Do 5fφ and 6gδ cross in NC¹²⁺?

An electron in ℝ³ has H = −½Δ − 7/r_A − 6/r_B in atomic units, with A and B fixed R apart. In ξ = (r_A+r_B)/R and η = (r_B−r_A)/R, the level 5fφ has axial angular momentum m = 3, one node in ξ and no node in η, and 6gδ has m = 2, one node in ξ and 2 nodes in η (the names are those of the united atom). Are their energies E(R) ever equal?

Bounds are rounded outwards (lower ones down, upper ones up). The column "apart by at least" and the percentage come from the printed bounds.

5fφ starts from charge 13's 5f as −169/50 + 0.4507R². At large R, 5fφ becomes A's n = 5 parabolic state with n₁ = 1, n₂ = 0, at −49/50. There it is about −49/50 − 6/R + 45/(7R²).
6gδ starts from charge 13's 6g as −169/72 − 0.03793R². 4dδ, 5fδ and 6gδ never cross, so at large R they end at −49/32 (n = 4 on A), −9/8 (n = 4 on B) and −49/50 (n = 5 on A), 6gδ with parabolic numbers n₁ = 1, n₂ = 1. There it is about −49/50 − 6/R.
These series put 5fφ lower at small R and 6gδ lower at large R.

With E = −2p²/R², 2r_Ar_B(H−E) is the sum of X = −∂(ξ²−1)∂ + m²/(ξ²−1) + p²(ξ²−1) − 13Rξ on ξ > 1 and Y = −∂(1−η²)∂ + m²/(1−η²) + p²(1−η²) − Rη on |η| < 1. 5fφ pairs X's second eigenvalue α with Y's lowest β, and 6gδ the second with the third. As α + β grows with p and vanishes at the level, a level is above a trial energy exactly when its α + β > 0 there. On Laguerre and Legendre series, X and Y are diagonal plus a sum of squares. Dropping the squares beyond a cut gives exact floors under α and β, and zeroing the coefficients beyond it gives ceilings.
At R = 2.5 and p = 2.75, 5fφ has α ≤ −20 and β ≤ 19, so α + β ≤ −1; 6gδ has α ≥ −23.7 and β ≥ 24.5, so α + β ≥ 0.8. So 5fφ < −2(2.75/2.5)² < 6gδ.
At R = 4 and p = 4.15, 5fφ has α ≥ −25.6 and β ≥ 26.4, so α + β ≥ 0.8; 6gδ has α ≤ −31.4 and β ≤ 30.5, so α + β ≤ −0.9. So 6gδ < −2(4.15/4)² < 5fφ.
Hence they cross between 2.5 and 4. At 4, cuts at N Laguerre and L Legendre terms give:
N | L | 6gδ | 5fφ | apart by at least | time
3 | 4 | [−2.53, −2.14] | [−2.18, −2.11] | overlap | 20 ms
3 | 6 | [−2.244, −2.179] | [−2.135, −2.112] | 0.044 | 20 ms
4 | 8 | [−2.1970, −2.1962] | [−2.1209, −2.1206] | 0.0753 | 10 ms

Bisecting [2.5, 4], with cuts that enclose each level to 1/30 of their difference before rounding:
R | 5fφ | 6gδ | lower | N, L (each the larger of the two levels')
3 | [−2.362, −2.361] | [−2.315, −2.312] | 5fφ | 4, 7
3.5 | [−2.234, −2.232] | [−2.258, −2.257] | 6gδ | 5, 7
3.2 | [−2.308, −2.307] | [−2.293, −2.292] | 5fφ | 5, 7
3.4 | [−2.257, −2.256] | [−2.270, −2.269] | 6gδ | 5, 7
3.3 | [−2.28190, −2.28186] | [−2.28093, −2.28090] | 5fφ | 5, 8
3.35 | [−2.2694, −2.2692] | [−2.2754, −2.2752] | 6gδ | 5, 7
3.32 | [−2.2769, −2.2768] | [−2.2787, −2.2786] | 6gδ | 5, 8
3.31 | [−2.27934, −2.27933] | [−2.27978, −2.27977] | 6gδ | 5, 9
A crossing lies in [3.3, 3.31], a range of 0.30%. The product RE falls as R grows, by the virial theorem, so the energy there is between 3.31×(−2.2794)/3.3 ≥ −2.287 and 3.3×(−2.2818)/3.31 ≤ −2.274, using long cuts for 5fφ's floor at 3.31 and its ceiling at 3.3.

There, uncertified, 5fφ has kinetic energy 1.44, ⟨ξ⟩ = 1.97 and ⟨η⟩ = 0.15 in its eigenfunctions of X and Y, and 6gδ has 1.91, 1.85 and −0.02, so the slopes differ by 0.47/3.30 ≈ 0.14.

Since RE falls, on a stretch [x, y] the difference 5fφ − 6gδ is at least (y × 5fφ's floor at y − x × 6gδ's ceiling at x)/y:
on [7.41, 8], (7.41×1.772 − 8×1.625)/8 ≥ 0.0163;
on [6.79, 7.41], (6.79×1.84 − 7.41×1.67)/7.41 ≥ 0.0160;
on [6.18, 6.79], (6.18×1.91 − 6.79×1.73)/6.79 ≥ 0.00840;
on [5.62, 6.18], (5.62×1.98 − 6.18×1.79)/6.18 ≥ 0.0105;
on [5.14, 5.62], (5.14×2.04 − 5.62×1.86)/5.62 ≥ 0.00576;
on [4.75, 5.14], (4.75×2.09 − 5.14×1.92)/5.14 ≥ 0.0114;
on [4.45, 4.75], (4.45×2.13 − 4.75×1.98)/4.75 ≥ 0.0154;
on [4, 4.03], (4×2.196 − 4.03×2.115)/4.03 ≥ 0.0646.
With 2 more such stretches, not shown, that excludes a crossing from 4 to 8.